Klein–Gordon levels of a spinless particle in an inverse square root, from both sides

In the continuum in three dimensions (ħ = c = 1, unit mass), (E − V)²ψ = (1 − ∇²)ψ with V = −0.1/√r. Bound the lowest positive E for ℓ = 0, ℓ = 1 and ℓ = 2. Errors are relative to the binding energy 1 − E.

Bounds are rounded outwards (lower ones down, upper ones up). Errors come from the printed numbers.

In each sector, and for any φ(r), completing a square gives 1 − ∇² ≥ M = 1 + φ′ + (2ℓ + 2)φ/r − φ². A solution needs (E − V)² ≥ M somewhere, and V ≤ 0, so E ≥ inf L with L = V + √M. From above, a trial energy E < 1 is at or above the level once ⟨(E − V)²⟩ ≥ 1 + ⟨p²⟩ in some state, so any reduced radial function u gives E ≤ ⟨V⟩ + √(1 + ⟨p²⟩ − ⟨V²⟩ + ⟨V⟩²). From a simple start, and with coefficients from convex optimization, each step adds the term that does best and can be rounded and proved in interval arithmetic, with near ties going to the shorter formula. A few of the others, picked by rank, are compared with it, using unrounded and uncertified optima. The tables give L at a few radii, the lower bound's error, and the time to round and prove it. Errors are measured from the middle of a validated node count's interval.

Take ℓ = 0.
1. With φ = 0.14, M = 0.28/r + 0.9804 and L ≥ 0.9723, tightest at r ≈ 7.7.
2. Adding 1/(10 + r) removes 91% of the error. That gain would be 96% as large with r/√(100 + r²) and 43% with r/(100 + r²). With φ = 0.192 − 1.14/(10 + r), M = 0.384/r + 0.963136 − 2.28/(r(10 + r)) + 0.43776/(10 + r) − 0.1596/(10 + r)² and L ≥ 0.9741, tightest at r ≈ 4.9 and 21.
3. Adding r/(1 + r) removes 88% of the error. That gain would be 92% as large with e^(−0.5r) and 28% with r/(2500 + r²). With φ = 0.121 − 0.948/(10 + r) + 0.06544r/(1 + r), φ′ + 2φ/r = 0.242/r − 0.948(20 + r)/(r(10 + r)²) + 0.06544(3 + 2r)/(1 + r)² and L ≥ 0.97426, tightest at r ≈ 3.6 and 13.
4. Adding r/(400 + r²) removes 78% of the error. That gain would be 82% as large with r e^(−0.05r) and 14% with r/√(4 + r²). With φ = 0.1334 − 1.0658/(10 + r) + 0.06292r/(1 + r) − 0.2072r/(400 + r²), φ′ + 2φ/r = 0.2668/r − 1.0658(20 + r)/(r(10 + r)²) + 0.06292(3 + 2r)/(1 + r)² − 0.2072(1200 + r²)/(400 + r²)² and L ≥ 0.9742773, tightest at r ≈ 3.4, 11 and 28.
A node count gives 0.97428219 < E < 0.97428220.
step | L(2) | L(5.1) | L(9.8) | L(16) | L(30) | error | time
1 | 0.9878 | 0.9732 | 0.9725 | 0.9739 | 0.9766 | 7.7% | 10 ms
2 | 0.97595 | 0.97411 | 0.97417 | 0.97413 | 0.97415 | 0.71% | 60 ms
3 | 0.974349 | 0.974272 | 0.974269 | 0.974270 | 0.974500 | 0.086% | 0.2 s
4 | 0.9743171 | 0.9742836 | 0.9742779 | 0.9742812 | 0.9742777 | 0.019% | 0.3 s
u = r e^(−0.13r) has ⟨p²⟩ = 0.0169, ⟨V⟩ = −3√26 √π/800 ≈ −0.033892 and ⟨V²⟩ = 0.0013, so the root is about 1.008340 and E ≤ 0.97445 (0.65%). u = r e^(−0.148√(r² + 16)) has ⟨p²⟩ ≈ 0.0174400, ⟨V⟩ ≈ −0.0343148 and ⟨V²⟩ ≈ 0.0013088, so the root is about 1.0086172 and E ≤ 0.974303 (0.081%). The Schrödinger level, near 0.974383 with its rest mass, is too high by about 0.39%.

Take ℓ = 1.
1. With φ = 0.11, M = 0.44/r + 0.9879 and L ≥ 0.98257, tightest at r ≈ 19.
2. Adding 1/(20 + r) removes 96% of the error. That gain would be 97% as large with e^(−0.05r). With φ = 0.152 − 1.87/(20 + r), M = 0.608/r + 0.976896 − 7.48/(r(20 + r)) + 0.56848/(20 + r) − 1.6269/(20 + r)² and L ≥ 0.983186, tightest at r ≈ 14 and 35.
3. Adding r/√(25 + r²) removes 81% of the error. That gain would be 85% as large with r/(1 + r²). With φ = 0.1264 − 1.796/(20 + r) + 0.02399r/√(25 + r²), φ′ + 4φ/r = 0.5056/r − 1.796(80 + 3r)/(r(20 + r)²) + 0.02399(125 + 4r²)/(25 + r²)^(3/2) and L ≥ 0.9832055, tightest at r ≈ 11 and 27.
A node count gives 0.98320996 < E < 0.98320997.
step | L(6) | L(13) | L(22) | L(32) | L(50) | error | time
1 | 0.98934 | 0.98308 | 0.98262 | 0.98315 | 0.98421 | 3.8% | 10 ms
2 | 0.983743 | 0.983186 | 0.983195 | 0.983188 | 0.983208 | 0.14% | 80 ms
3 | 0.9832255 | 0.9832061 | 0.9832071 | 0.9832081 | 0.9832604 | 0.027% | 0.2 s
u = r² e^(−0.11r) has ⟨p²⟩ = 0.0121, ⟨V⟩ = −7√22 √π/2560 ≈ −0.0227324 and ⟨V²⟩ = 0.00055, so the root is about 1.0060153 and E ≤ 0.983283 (0.43%). u = r^2.36 e^(−0.125r) has ⟨p²⟩ ≈ 0.01131937, ⟨V⟩ ≈ −0.02241397 and ⟨V²⟩ ≈ 0.00052966, so the root is about 1.00563020 and E ≤ 0.9832163 (0.038%).

Take ℓ = 2.
1. With φ = 0.094, M = 0.564/r + 0.991164 and L ≥ 0.9867, tightest at r ≈ 32.
2. Adding 1/(20 + r) removes 96% of the error. That gain would be 97% as large with r/√(2500 + r²). With φ = 0.1246 − 1.725/(20 + r), M = 0.7476/r + 0.98447484 − 10.35/(r(20 + r)) + 0.42987/(20 + r) − 1.250625/(20 + r)² and L ≥ 0.987018, tightest at r ≈ 38.
3. Adding e^(−0.05r) removes 93% of the error. That gain would be 93% as large with r/(2500 + r²). With φ = 0.1341 − 2.4947/(20 + r) + 0.02648e^(−0.05r), φ′ + 6φ/r = 0.8046/r − 12.4735(24 + r)/(r(20 + r)²) + 0.001324(120/r − 1)e^(−0.05r) and L ≥ 0.9870308, tightest at r ≈ 33 and 70.
A node count gives 0.987031702 < E < 0.987031703.
step | L(10) | L(24) | L(35) | L(50) | L(70) | error | time
1 | 0.99188 | 0.98689 | 0.98673 | 0.98708 | 0.98766 | 2.6% | 10 ms
2 | 0.987040 | 0.987034 | 0.987020 | 0.987035 | 0.987114 | 0.11% | 70 ms
3 | 0.9870439 | 0.98703232 | 0.98703085 | 0.98703179 | 0.98703080 | 0.0070% | 0.2 s
u = r³ e^(−0.093r) has ⟨p²⟩ = 0.008649, ⟨V⟩ ≈ −0.0172442 and ⟨V²⟩ = 0.00031, so the root is about 1.0043089 and E ≤ 0.987065 (0.26%). u = r^3.57 e^(−0.111r) has ⟨p²⟩ ≈ 0.00875181, ⟨V⟩ ≈ −0.01732728 and ⟨V²⟩ ≈ 0.00031092, so the root is about 1.00436105 and E ≤ 0.9870338 (0.016%).

Without the node counts, the best bounds above put the steps from one of these levels to the next between 0.008902 and 0.008939, and between 0.003814 and 0.003829.